7 to 24 fermions held together by a Gaussian well in one dimension

N identical fermions move in the one-dimensional continuum at zero total momentum, with H = Σpᵢ²/2m + Σv(rᵢⱼ) over all pairs and v(r) = −4 exp(−r²). Units are ħ = m = 1. They have four spin states. Bound the bottom E of the spectrum when these hold 2 + 2 + 2 + 1, 4 + 4 + 4 + 3 or 6 + 6 + 6 + 6 particles.

Bounds are rounded outwards (lower ones down, upper ones up), with each boson energy in the summary rounded up. Gaps come from the printed numbers.

Pairs. At zero total momentum H is the sum over pairs of ap² + v with a = 2/N (Hall–Post), so an even pair is above that operator's lowest even level, and an odd pair above its lowest odd one (0 if there is none). Even pairs outnumber odd ones by at most Σ(column − row) over the Young diagram whose columns are the spin populations.
Stars. H is also half the sum, over each choice of a central particle, of the others moving independently around it in ap² + v with a = 1/(N − 1) (Lévy-Leblond). They must fill its levels by Pauli's rule. Let Fₙ be the sum of the lowest n, and F′ₙ the same for particles that must vanish at the centre, which see each odd level twice. A spin state with n particles then contributes [(N − n)Fₙ + nF′ₙ₋₁]/2.
Upper bounds come from determinants of oscillator orbitals, the lowest being exp(−r²/2s). With Q quanta, their internal kinetic energy is (Q + (1/2)(N − 1))/2s, and their potential energy is a sum of Talmi integrals Iₖ, the means of v in the densities r²ᵏ exp(−r²/2s). As v is concave in r², any tangent α + λr² lies above it, and that solvable problem bounds E from the same side (envelope theory).

N = 2 + 2 + 2 + 1. At a = 2/7 the even and odd levels are at least −3.039 and −1.365. The diagram gives 6, so on average at least 7.5 of the 21 pairs are odd, and E ≥ 13.5 × (−3.039) + 7.5 × (−1.365) ≥ −51.27. At a = 1/6 the lowest states are at or above −3.247, −1.879 and −0.814, so E ≥ 7.5 F₂ + 3 F′₁ + 3 F₁ = 7.5 × (−5.126) + 3 × (−1.879) + 3 × (−3.247) ≥ −53.83. The determinant has Q = 3 and ⟨H⟩ = 3/s + (51/4)I₀ + 6I₁ + (9/4)I₂. At s = 0.199, I₀, I₁, … ≈ −3.383, −2.420, −1.731, so ⟨H⟩ ≈ 15.08 − 61.55 and E ≤ −46.47. The tangent at r = 0.559 has α ≈ −3.841 and λ ≈ 2.927, so E ≤ 21α + 6√(14λ) ≤ −42.25.

N = 4 + 4 + 4 + 3. At a = 2/15 the even and odd levels are at least −3.320 and −2.070. The diagram gives 0, so on average at least 52.5 of the 105 pairs are odd, and E ≥ 52.5 × (−3.320) + 52.5 × (−2.070) ≥ −283.0. At a = 1/14 the lowest states are at or above −3.493, −2.535, −1.697, −0.991 and −0.438, so E ≥ 16.5 F₄ + 6 F′₃ + 6 F₃ + 1.5 F′₂ = 16.5 × (−8.716) + 6 × (−6.061) + 6 × (−7.725) + 1.5 × (−5.070) ≥ −234.2. The determinant has Q = 21 and ⟨H⟩ = 14/s + ⟨V⟩. At s = 0.164, ⟨H⟩ ≈ 85.4 − 267.0 and E ≤ −181.6. The tangent at r = 0.677 has α ≈ −3.689 and λ ≈ 2.529, so E ≤ 105α + 28√(30λ) ≤ −143.4.

N = 6 + 6 + 6 + 6. At a = 1/12 the even and odd levels are at least −3.455 and −2.430. The diagram gives −24, so at least 150 of the 276 pairs are odd, and E ≥ 126 × (−3.455) + 150 × (−2.430) ≥ −799.9. At a = 1/23 the lowest states are at or above −3.600, −2.833, −2.137, −1.516, −0.979, −0.534 and −0.199, so E ≥ 36 F₆ + 12 F′₅ = 36 × (−11.599) + 12 × (−9.232) ≥ −528.4. The determinant has Q = 60 and ⟨H⟩ = 35.75/s + ⟨V⟩. At s = 0.159, ⟨H⟩ ≈ 224.84 − 611.48 and E ≤ −386.6. The tangent at r = 0.781 has α ≈ −3.499 and λ ≈ 2.173, so E ≤ 276α + 71.5√(48λ) ≤ −235.4.

Summary. The first bound puts every pair in the even level. The gap is between the best lower bound and the upper one, relative to the size of the lower bound.
N | no Pauli rule | parity | stars | upper bound | gap
2 + 2 + 2 + 1 | −63.82 | −51.27 | −53.83 | −46.47 | 9.4% (parity)
4 + 4 + 4 + 3 | −348.6 | −283.0 | −234.2 | −181.6 | 22% (stars)
6 + 6 + 6 + 6 | −953.6 | −799.9 | −528.4 | −386.6 | 27% (stars)
Subtracting the energy of a Gaussian state of as many bosons proves that antisymmetry costs at least −51.27 + 63.74 = 12.47 for N = 7, −234.2 + 348.4 = 114.2 for N = 15 and −528.4 + 953.1 = 424.7 for N = 24.